Building Bazley's bound for ¹A₁, ³B₂ and ³A₁ in He₂H₃⁵⁺ (flat bow tie, R = 1.5 bohr)

Two electrons move in the continuum around fixed nuclei: the equilateral triangles H(1)–He(1)–He(2) and H(1)–H(2)–H(3), of side R, point in opposite directions from H(1), in one plane, with He(1) on the same side as H(2), where R = 1.5. In atomic units Ĥ = h₁ + h₂ + 1/r₁₂, with h = −∇²/2 − 1/r_H(1) − 2/r_He(1) − 2/r_He(2) − 1/r_H(2) − 1/r_H(3). Energies omit the nuclear repulsion, 3·1/1.5 + 2·2/1.5 + 4/1.5 + 2·2/2.598 + 2·2/3 ≈ 10.206. The point group is C2v, with H(1) at (0, 0, −0.37), He(1) at (0, 0.75, 0.93) and H(2) at (0, 0.75, −1.67) and the others placed by symmetry. In each of the sectors ¹A₁ (totally symmetric), ³B₂ (transforming like y) and ³A₁, the levels are E₀ ≤ E₁ ≤ …, with each multiplet counted once. Which configurations carry the lower bound on E₀?

Bounds are rounded outwards (lower ones down, upper ones up). Gaps and percentages come from the printed numbers.

The states of h below −1.19 are counted by the eigenvalues above 1 of its Birman–Schwinger kernel. Expanding that in 1925 Sturmians, with a bound on the rest, shows that eigenvalue number 28 is at most 0.983, so there are only 27: 12×a₁ + 6×b₂ + 6×b₁ + 3×a₂. Gaussian orbitals |i⟩ approximate those, and 3×b₂ + 3×a₁ + b₁ + a₂ more, marked °, allow for correlation. Bounds on their residuals prove h ≥ Σ eᵢ|i⟩⟨i| − 1.19(1 − P), where P projects on all 35. These are the main ones used below, with their radius about the centre of charge, their mean inverse distance from each kind of centre (which shows where they sit) and their e:

orbital | √⟨r²⟩ | ⟨1/r_H(1)⟩ | ⟨1/r_He(1)⟩ | ⟨1/r_H(2)⟩ | e
1a₁ | 1.21 | 0.85 | 1.32 | 0.40 | −5.161
1b₂ | 1.42 | 0.67 | 1.44 | 0.37 | −4.181
2a₁ | 1.39 | 1.24 | 0.66 | 0.77 | −3.843
3a₁ | 1.9 | 0.84 | 0.56 | 0.82 | −2.864
2b₂ | 1.9 | 0.68 | 0.50 | 0.79 | −2.677
4a₁ | 2.1 | 0.56 | 0.60 | 0.40 | −2.342
5a₁ | 2.4 | 0.51 | 0.66 | 0.36 | −2.198
6a₁ | 2.5 | 0.60 | 0.49 | 0.41 | −1.981
3b₂ | 2.8 | 0.41 | 0.54 | 0.35 | −1.899
7a₁ | 2.8 | 0.44 | 0.44 | 0.45 | −1.640
8a₁ | 3.3 | 0.47 | 0.37 | 0.44 | −1.569
10a₁ | 3.8 | 0.34 | 0.35 | 0.29 | −1.354
7b₂° | 2.5 | 0.62 | 0.80 | 0.36 | −1.080
13a₁° | 2.6 | 0.55 | 0.98 | 0.34 | −0.743
15a₁° | 2.8 | 0.55 | 1.05 | 0.34 | −0.511

Without repulsion a configuration has its bare energy, the sum of its e. A state with an electron outside P is only known to lie above −5.161 − 1.19 = −6.351, a ceiling on every bound from these orbitals. Bazley's projection restores part of the repulsion: by Cauchy–Schwarz, 1/r₁₂ is at least the operator that is (Q r₁₂ Q)⁻¹ on a set Q of configurations and 0 elsewhere, so that replacement lowers every level. A bound is set either by an eigenvalue of the matrix inside Q or by something left outside. Q starts from the lowest configuration. Each later step adds the lowest one outside if that holds the bound down, and otherwise the one that gains most at that step. The first few give a certificate: with their bare energies D on a diagonal and a rounded matrix M ≥ Q r₁₂ Q, completing squares in D + M⁻¹ − x leaves as many negative ones as there are eigenvalues below x. That is done with the exact M⁻¹ and shown rounded, without terms under 0.0005, and rounding M and x can leave it a little below the table's row for the same configurations. The conclusions use each table's last row, and not these short certificates.

¹A₁ has 15·16/2 (a₁⊗a₁) + 9·10/2 (b₂⊗b₂) + 7·8/2 (b₁⊗b₁) + 4·5/2 (a₂⊗a₂) = 203 configurations. From above, 256 correlated Gaussians give −9.3750, which leaves 0.9470 to recover from bare (1a₁)².

added to Q | its bare energy | bound set by | E₀ ≥ | recovered
(1a₁)² | −5.161 − 5.161 = −10.322 | Q's matrix | −9.528 | 83.8%
(1b₂)² | −4.181 − 4.181 = −8.362 | Q's matrix | −9.499 | 86.9%
1a₁ 4a₁ | −5.161 − 2.342 = −7.503 | Q's matrix | −9.488 | 88.1%
(2a₁)² | −3.843 − 3.843 = −7.686 | Q's matrix | −9.481 | 88.8%
1a₁ 2a₁ | −5.161 − 3.843 = −9.004 | Q's matrix | −9.477 | 89.2%
1a₁ 5a₁ | −5.161 − 2.198 = −7.359 | Q's matrix | −9.473 | 89.7%
1a₁ 15a₁° | −5.161 − 0.511 = −5.672 | Q's matrix | −9.468 | 90.2%
all 203 |  | Q's matrix | −9.424 | 94.8%

For the first three, with x = −9.489:

rows of M | rows of M⁻¹, to four decimals | diagonal of D + M⁻¹ − x
1.259  −0.322  0.238 | 0.8535  0.1769  −0.0738 | 0.0205
−0.322  1.451  −0.246 | 0.1769  0.7394  0.0646 | 1.8664
0.238  −0.246  2.163 | −0.0738  0.0646  0.4778 | 2.4638

The quadratic form is about 2.464(v₃ − 0.030v₁ + 0.026v₂)² + 1.865(v₂ + 0.096v₁)² + 0.0011v₁². Outside Q nothing is below 1a₁ 2a₁ at −9.004, so E₀ ≥ −9.489, against the table's −9.488.

³B₂ has 15·9 (a₁⊗b₂) + 7·4 (b₁⊗a₂) = 163 configurations. From above, 256 correlated Gaussians give −8.6865, which leaves 0.6555 to recover from bare 1a₁ 1b₂.

added to Q | its bare energy | bound set by | E₀ ≥ | recovered
1a₁ 1b₂ | −5.161 − 4.181 = −9.342 | Q's matrix | −8.753 | 89.9%
1b₂ 4a₁ | −4.181 − 2.342 = −6.523 | Q's matrix | −8.740 | 91.8%
1b₂ 13a₁° | −4.181 − 0.743 = −4.924 | Q's matrix | −8.736 | 92.4%
1a₁ 3b₂ | −5.161 − 1.899 = −7.060 | Q's matrix | −8.733 | 92.9%
1b₂ 10a₁ | −4.181 − 1.354 = −5.535 | Q's matrix | −8.729 | 93.5%
1a₁ 7b₂° | −5.161 − 1.080 = −6.241 | Q's matrix | −8.726 | 94.0%
1b₂ 7a₁ | −4.181 − 1.640 = −5.821 | Q's matrix | −8.724 | 94.3%
all 163 |  | Q's matrix | −8.704 | 97.3%

For the first three, with x = −8.737:

rows of M | rows of M⁻¹, to four decimals | diagonal of D + M⁻¹ − x
1.696  −0.320  −0.140 | 0.6091  0.0848  0.0418 | 0.0041
−0.320  2.376  −0.155 | 0.0848  0.4345  0.0336 | 2.6485
−0.140  −0.155  2.357 | 0.0418  0.0336  0.4290 | 4.2420

The quadratic form is about 4.242(v₃ + 0.010v₁ + 0.008v₂)² + 2.648(v₂ + 0.032v₁)² + 0.0010v₁². Outside Q nothing is below 1b₂ 2a₁ at −8.024, so E₀ ≥ −8.737, against the table's −8.736.

³A₁ has 15·14/2 (a₁⊗a₁) + 9·8/2 (b₂⊗b₂) + 7·6/2 (b₁⊗b₁) + 4·3/2 (a₂⊗a₂) = 168 configurations. From above, 256 correlated Gaussians give −8.4554, which leaves 0.5486 to recover from bare 1a₁ 2a₁.

added to Q | its bare energy | bound set by | E₀ ≥ | recovered
1a₁ 2a₁ | −5.161 − 3.843 = −9.004 | Q's matrix | −8.511 | 89.9%
2a₁ 3a₁ | −3.843 − 2.864 = −6.707 | Q's matrix | −8.500 | 91.9%
1a₁ 3a₁ | −5.161 − 2.864 = −8.025 | Q's matrix | −8.491 | 93.5%
1b₂ 2b₂ | −4.181 − 2.677 = −6.858 | Q's matrix | −8.489 | 93.9%
1a₁ 6a₁ | −5.161 − 1.981 = −7.142 | Q's matrix | −8.488 | 94.1%
2a₁ 8a₁ | −3.843 − 1.569 = −5.412 | Q's matrix | −8.486 | 94.4%
2a₁ 5a₁ | −3.843 − 2.198 = −6.041 | Q's matrix | −8.485 | 94.6%
all 168 |  | Q's matrix | −8.472 | 97.0%

For the first three, with x = −8.496:

rows of M | rows of M⁻¹, to four decimals | diagonal of D + M⁻¹ − x
2.04  −0.35  −0.42 | 0.5199  0.0699  0.0861 | 0.0119
−0.35  2.32  0.23 | 0.0699  0.4447  −0.0310 | 2.2337
−0.42  0.23  2.35 | 0.0861  −0.0310  0.4440 | 0.9150

The quadratic form is about 2.234(v₂ + 0.031v₁ − 0.014v₃)² + 0.915(v₃ + 0.095v₁)² + 0.0014v₁². Outside Q nothing is below 1a₁ 4a₁ at −7.503, so E₀ ≥ −8.496, against the table's −8.491.

Taking out of the full Q every configuration with an orbital of one symmetry lowers the bounds by:

orbitals | ¹A₁ | ³B₂ | ³A₁
a₁ | 0.898 (to bare (1a₁)²) | 0.638 (to bare 1a₁ 1b₂) | 0.532 (to bare 1a₁ 2a₁)
b₂ | 0.038 | 0.638 (to bare 1a₁ 1b₂) | 0.005
b₁ | 0.006 | 0.002 | 0.002
a₂ | 0.001 | 0.002 | under 0.001

The full bounds took 50 s. In the vector that attains each (uncertified), the slack comes from the projected repulsion and from replacing h by e. Those two parts reach from the unrounded bound up to that vector's own true energy, and so need not add up to the gap to the Gaussians' upper bound. That gap is also given relative to the ionization energy (the ion's ground energy, from a separate trial function, less this level's upper bound: −5.157 + 9.375 = 4.218 for ¹A₁, −5.157 + 8.686 = 3.529 for ³B₂, −5.157 + 8.455 = 3.298 for ³A₁).

sector | leading weights | true − projected repulsion | ⟨h₁ + h₂⟩ − bare | gap
¹A₁ | (1a₁)² 0.972, (1b₂)² 0.014, 1a₁ 2a₁ 0.0065 | 0.8889 − 0.8397 = 0.0492 | 0.0085 | 0.0490 (1.2%)
³B₂ | 1a₁ 1b₂ 0.995, 1b₂ 4a₁ 0.0015, 1a₁ 3b₂ 0.00076 | 0.6342 − 0.6248 = 0.0094 | 0.0091 | 0.0175 (0.50%)
³A₁ | 1a₁ 2a₁ 0.985, 1a₁ 3a₁ 0.011, 2a₁ 3a₁ 0.0013 | 0.5219 − 0.5130 = 0.0089 | 0.0092 | 0.0166 (0.50%)